Local energies for Rydberg atoms with blockade on a square with a triangular roof

The bonds ⟨ij⟩ are 1–2, 1–4, 1–5, 2–3, 2–5, 3–4. Each atom is 0 or 1 (excited, at energy δ), and bonded atoms are never both excited. Each allowed flip has amplitude −g. Enclose the lowest eigenvalue E₀ for
  (a) g = 1; δ = −6
  (b) g = 1 on sites 3, 4 and 2 elsewhere; δ = 2 on sites 1, 2 and 4 elsewhere
  (c) g = 3; δ = −1

Bounds are rounded outwards (lower ones down, upper ones up). Percentages come from the rounded numbers as printed.

(a) No off-diagonal element is positive, so by Perron–Frobenius some ground state is nonnegative and has every symmetry. Up to the site permutation (1 2)(3 4), the amplitudes (with their weights) are ψ₁ on 00000 (1), ψ₂ on 10000 (2), ψ₃ on 00100 (2), ψ₄ on 00001 (1), ψ₅ on 10100 (2), ψ₆ on 00101 (2). The weight w counts the configurations that share an amplitude. H is symmetric for the squared norm Σ wψ², and ⟨H⟩ = Σ wψ(Hψ)/Σ wψ². On the amplitudes, H acts as
  (Hψ)₁ = −2ψ₂ − 2ψ₃ − ψ₄
  (Hψ)₂ = −ψ₁ − 6ψ₂ − ψ₅
  (Hψ)₃ = −ψ₁ − 6ψ₃ − ψ₅ − ψ₆
  (Hψ)₄ = −ψ₁ − 6ψ₄ − 2ψ₆
  (Hψ)₅ = −ψ₂ − ψ₃ − 12ψ₅
  (Hψ)₆ = −ψ₃ − ψ₄ − 12ψ₆
The row sums are −5, −8, −9, −9, −14, −14, so E₀ ≥ −14 (Gershgorin).

For any positive ψ, the lowest level is a weighted average of the entry-by-entry ratios Hψ/ψ, as the overlap of ψ with that nonnegative ground state shows. So the least ratio is a lower bound (Barta), while ⟨H⟩ is an upper bound. ψ = (1, 1, 2, 2, 5, 6) gives Hψ = (−8, −12, −24, −25, −63, −76), with ratios of about −8, −12, −12, −12.5, −12.6, −12.67. The least gives E₀ ≥ −38/3 ≥ −12.6667, and ⟨H⟩ = (−8 − 24 − 96 − 50 − 630 − 912)/(1 + 2 + 8 + 4 + 50 + 72) = −1720/137 ≤ −12.5547.

ψ = (2, 3, 5, 6, 13, 18) gives Hψ = (−22, −33, −63, −74, −164, −227), with ratios of about −11, −11, −12.6, −12.33, −12.62, −12.61. The least gives E₀ ≥ −164/13 ≥ −12.6154, and ⟨H⟩ = (−44 − 198 − 630 − 444 − 4264 − 8172)/(4 + 18 + 50 + 36 + 338 + 648) = −6876/547 ≤ −12.5703.

ψ = (5, 6, 14, 17, 34, 53) gives Hψ = (−57, −75, −176, −213, −428, −667), with ratios of about −11.4, −12.5, −12.57, −12.53, −12.59, −12.58. The least gives E₀ ≥ −214/17 ≥ −12.5883, and ⟨H⟩ = (−285 − 900 − 4928 − 3621 − 29104 − 70702)/(25 + 72 + 392 + 289 + 2312 + 5618) ≤ −12.5792.

Hence −12.5883 ≤ E₀ ≤ −12.5792, a gap of 1.6% of the trial energy's depth below the best unsymmetrized configuration (at −12). Numerically (uncertified) E₀ ≈ −12.57963, so the lower bound has 95% of the slack.

(b) Now
  (Hψ)₁ = −4ψ₂ − 2ψ₃ − 2ψ₄
  (Hψ)₂ = −2ψ₁ + 2ψ₂ − ψ₅
  (Hψ)₃ = −ψ₁ + 4ψ₃ − 2ψ₅ − 2ψ₆
  (Hψ)₄ = −2ψ₁ + 4ψ₄ − 2ψ₆
  (Hψ)₅ = −ψ₂ − 2ψ₃ + 6ψ₅
  (Hψ)₆ = −2ψ₃ − ψ₄ + 8ψ₆
The row sums are −8, −1, −1, 0, 3, 5, so E₀ ≥ −8.

ψ = (6, 3, 2, 2, 1, 1) gives Hψ = (−20, −7, −2, −6, −1, 2), with ratios of about −3.33, −2.33, −1, −3, −1, 2. The least gives E₀ ≥ −10/3 ≥ −3.3334, and ⟨H⟩ = (−120 − 42 − 8 − 12 − 2 + 4)/(36 + 18 + 8 + 4 + 2 + 2) = −18/7 ≤ −2.5714.

ψ = (9, 4, 2, 3, 1, 1) gives Hψ = (−26, −11, −5, −8, −2, 1), with ratios of about −2.89, −2.75, −2.5, −2.67, −2, 1. The least gives E₀ ≥ −26/9 ≥ −2.8889, and ⟨H⟩ = (−234 − 88 − 20 − 24 − 4 + 2)/(81 + 32 + 8 + 9 + 2 + 2) = −184/67 ≤ −2.7462.

ψ = (89, 39, 18, 28, 9, 6) gives Hψ = (−248, −109, −47, −78, −21, −16), with ratios of about −2.79, −2.79, −2.61, −2.79, −2.33, −2.67. The least gives E₀ ≥ −109/39 ≥ −2.7949, and ⟨H⟩ = (−22072 − 8502 − 1692 − 2184 − 378 − 192)/(7921 + 3042 + 648 + 784 + 162 + 72) ≤ −2.7729.

Hence −2.7949 ≤ E₀ ≤ −2.7729, a gap of 0.79% of the trial energy's depth below the best unsymmetrized configuration (at 0). Numerically E₀ ≈ −2.7737, so the lower bound has 96% of the slack.

(c) Now
  (Hψ)₁ = −6ψ₂ − 6ψ₃ − 3ψ₄
  (Hψ)₂ = −3ψ₁ − ψ₂ − 3ψ₅
  (Hψ)₃ = −3ψ₁ − ψ₃ − 3ψ₅ − 3ψ₆
  (Hψ)₄ = −3ψ₁ − ψ₄ − 6ψ₆
  (Hψ)₅ = −3ψ₂ − 3ψ₃ − 2ψ₅
  (Hψ)₆ = −3ψ₃ − 3ψ₄ − 2ψ₆
The row sums are −15, −7, −10, −10, −8, −8, so E₀ ≥ −15.

ψ = (6, 3, 4, 4, 3, 3) gives Hψ = (−54, −30, −40, −40, −27, −30), with ratios −9, −10, −10, −10, −9, −10. The least gives E₀ ≥ −10, and ⟨H⟩ = (−324 − 180 − 320 − 160 − 162 − 180)/(36 + 18 + 32 + 16 + 18 + 18) = −221/23 ≤ −9.6086.

ψ = (19, 10, 14, 14, 10, 11) gives Hψ = (−186, −97, −134, −137, −92, −106), with ratios of about −9.79, −9.7, −9.57, −9.79, −9.2, −9.64. The least gives E₀ ≥ −186/19 ≥ −9.7895, and ⟨H⟩ = (−3534 − 1940 − 3752 − 1918 − 1840 − 2332)/(361 + 200 + 392 + 196 + 200 + 242) ≤ −9.6266.

ψ = (64, 33, 46, 48, 31, 37) gives Hψ = (−618, −318, −442, −462, −299, −356), with ratios of about −9.66, −9.64, −9.61, −9.625, −9.65, −9.62. The least gives E₀ ≥ −309/32 ≥ −9.6563, and ⟨H⟩ = (−39552 − 20988 − 40664 − 22176 − 18538 − 26344)/(4096 + 2178 + 4232 + 2304 + 1922 + 2738) ≤ −9.6314.

Hence −9.6563 ≤ E₀ ≤ −9.6314, a gap of 0.33% of the trial energy's depth below the best unsymmetrized configuration (at −2). Numerically E₀ ≈ −9.6315, so the lower bound has over 99% of the slack.